Saturation field of competing exchange on the trellis lattice with centred squares, J = (0.8, −1, 0.5, 0.5)

Spins 1/2 sit on the infinite trellis lattice with centred squares. Its 2D cell has three sites (A1, A2, B), and A1(1,0) is A1 shifted by (1,0) cells. Each cell's nine bonds form four symmetry classes:
class 1, J₁ = 0.8: A1–A1(1,0), A2–A2(1,0) (making chains)
class 2, J₂ = −1: A1–A2(0,−1), A1–A2(1,−1) (making chains)
class 3, J₃ = 0.5: A1–A2 (making dimers)
class 4, J₄ = 0.5: A1–B, A1–B(1,0), A2–B, A2–B(1,0) (spokes, making one-dimensional strands)
H = Σ J Sᵢ·Sⱼ − h Σ Sᶻᵢ counts each bond once, with ħ = 1. Bound h*, the least h at which the fully polarized state is a ground state.

Bounds are rounded outwards (lower ones down, upper ones up). Gaps and percentages come from the printed bounds.

Let p₁, p₂, p₃, p₄ average the singlet projector Π = 1/4 − S·S by class, and n average ν = 1/2 − Sᶻ. A cell's energy exceeds the polarized state's by −1.6 p₁ + 2p₂ − 0.5 p₃ − 2p₄ + 3hn. Since 0 ≤ Πᵢⱼ ≤ νᵢ + νⱼ, and the antiferromagnetic couplings sum to 3.1 at A1 and 2 at B, h* ≤ 3.1.

Give a magnon, or one flipped spin, the amplitudes u = −1, 1, 0 on A1, A2, B, changing sign with each step along the first axis. A bond's Π is then (Δu)²/2, and by class Σ(Δu)² is 2 × 2² = 8, 4, 4 and 4 × 1² = 4. So h* ≥ (0.8 × 8 − 4 + 0.5 × 4 + 0.5 × 4)/(2 × 2) = 8/5 = 1.6.

Each of these optimized states lies below the polarized one for h under its entry, by interval arithmetic.
state | h* ≥
one magnon, with Bloch phases (144°, −108°) per cell | 1.756
21 unentangled spins, repeated by (3,1) (1,−2), with n = 0.06 | 1.634
one 15-site cluster, repeated by (4,−1) (1,1), with n = 0.11 | 1.643
one 15-site cluster joined by three 4-site gates, repeated by (4,−1) (1,1), with n = 0.13 | 1.659
A search for compact bound states of two, three or four magnons found none that beats one magnon.

Spread the coefficients of −1.6 p₁ + 2p₂ − 0.5 p₃ − 2p₄ + 3hn over a cluster to make an operator W, perhaps with added terms whose weights cancel over equivalent places. If W ≥ 0, then summing its symmetry copies shows that no state lies below the polarized one, so h* ≤ h. Here are five of 38 clusters tried with tuned weights, each the best trade-off of bound and simplicity in its size range, except IV, picked as a weaker contrast:
I, A1 with five of its seven neighbours and one further site: A1, A2, A2(0,−1), A2(1,−1), B(1,−1), A1(1,0), A1(−1,0)
II, a class-4 bond with its seven neighbours: A1, B, A1(−1,0), A2, A2(−1,0), B(1,0), A2(0,−1), A1(1,0), A2(1,−1)
III, a triangle with its nine neighbours: A1, B, A1(−1,0), A2(0,−1), A2, A2(−1,0), B(1,0), B(−1,0), A2(1,−1), A2(−1,−1), A1(1,0), A1(−2,0)
IV, a square with eight of its 13 neighbours: A1, A2, A2(1,0), A1(1,0), B, B(2,0), A1(0,1), A2(1,−1), A1(−1,0), A2(−1,0), A1(2,0), A2(2,0)
V, a triangle with its nine neighbours and two further sites: A1, B, A1(−1,0), A2(0,−1), A2, A2(−1,0), B(1,0), B(−1,0), A2(1,−1), A2(−1,−1), A1(1,0), A1(−2,0), A2(1,0), A2(−2,0)
The table has the best h at which a search by Newton's method certified each, to 0.001, with the number of free weights in brackets.
cluster | sites | equal weights | tuned weights | added pair terms | added three-site terms | gap relative to 1.756 | seconds
I | 7 | 2.422 | 1.937 (5) | 1.935 (9) | 1.930 (17) | 9.9% | 2
II | 9 | 2.848 | 1.913 (20) | 1.887 (64) | not run | 7.5% | 3
III | 12 | 2.997 | 1.865 (14) | 1.855 (48) | not run | 5.6% | 10
IV | 12 | 2.627 | 1.948 (5) | 1.939 (13) | not run | 10% | 7
V | 14 | 3.169 | 1.853 (18) | 1.827 (74) | not run | 4.0% | 42

At h = 1.94, number the sites of I from 1 to 7 and share out these weights evenly:
Π, class 1, total −1.6: −0.72 over 1–6, 1–7; −0.88 over 3–4
Π, class 2, total 2: 1.34 over 1–3, 1–4; 0.66 over 3–7, 4–6
Π, class 3, total −0.5: −0.5 over 1–2
Π, class 4, total −2: −2 over 3–5, 4–5
ν, A sites, total 3.88: 0.84 over 1; 0.44 over 2; 2.31 over 3, 4; 0.29 over 6, 7
ν, B sites, total 1.94: 1.94 over 5
With 1 to 6 flipped spins, W's lowest levels are 0.0034, 0.00027, 0.065, 0.26, 1.4, 2.6, and no other sector of flipped spins goes below the least of them. Interval Cholesky factorization proves W ≥ 0.00027 outside the polarized state, where it vanishes, so h* ≤ 1.94. The table's 1.937 comes from a separate certificate at that h, with the weights tuned to seven decimals.

The best upper bound is the table's entry for V with added pair terms, whose certificate isn't printed. So 1.756 ≤ h* ≤ 1.827. Cluster V closes 95% of the distance from 3.1 to 1.756. No state tried beats the single magnon's 1.756, but the bounds leave room for one.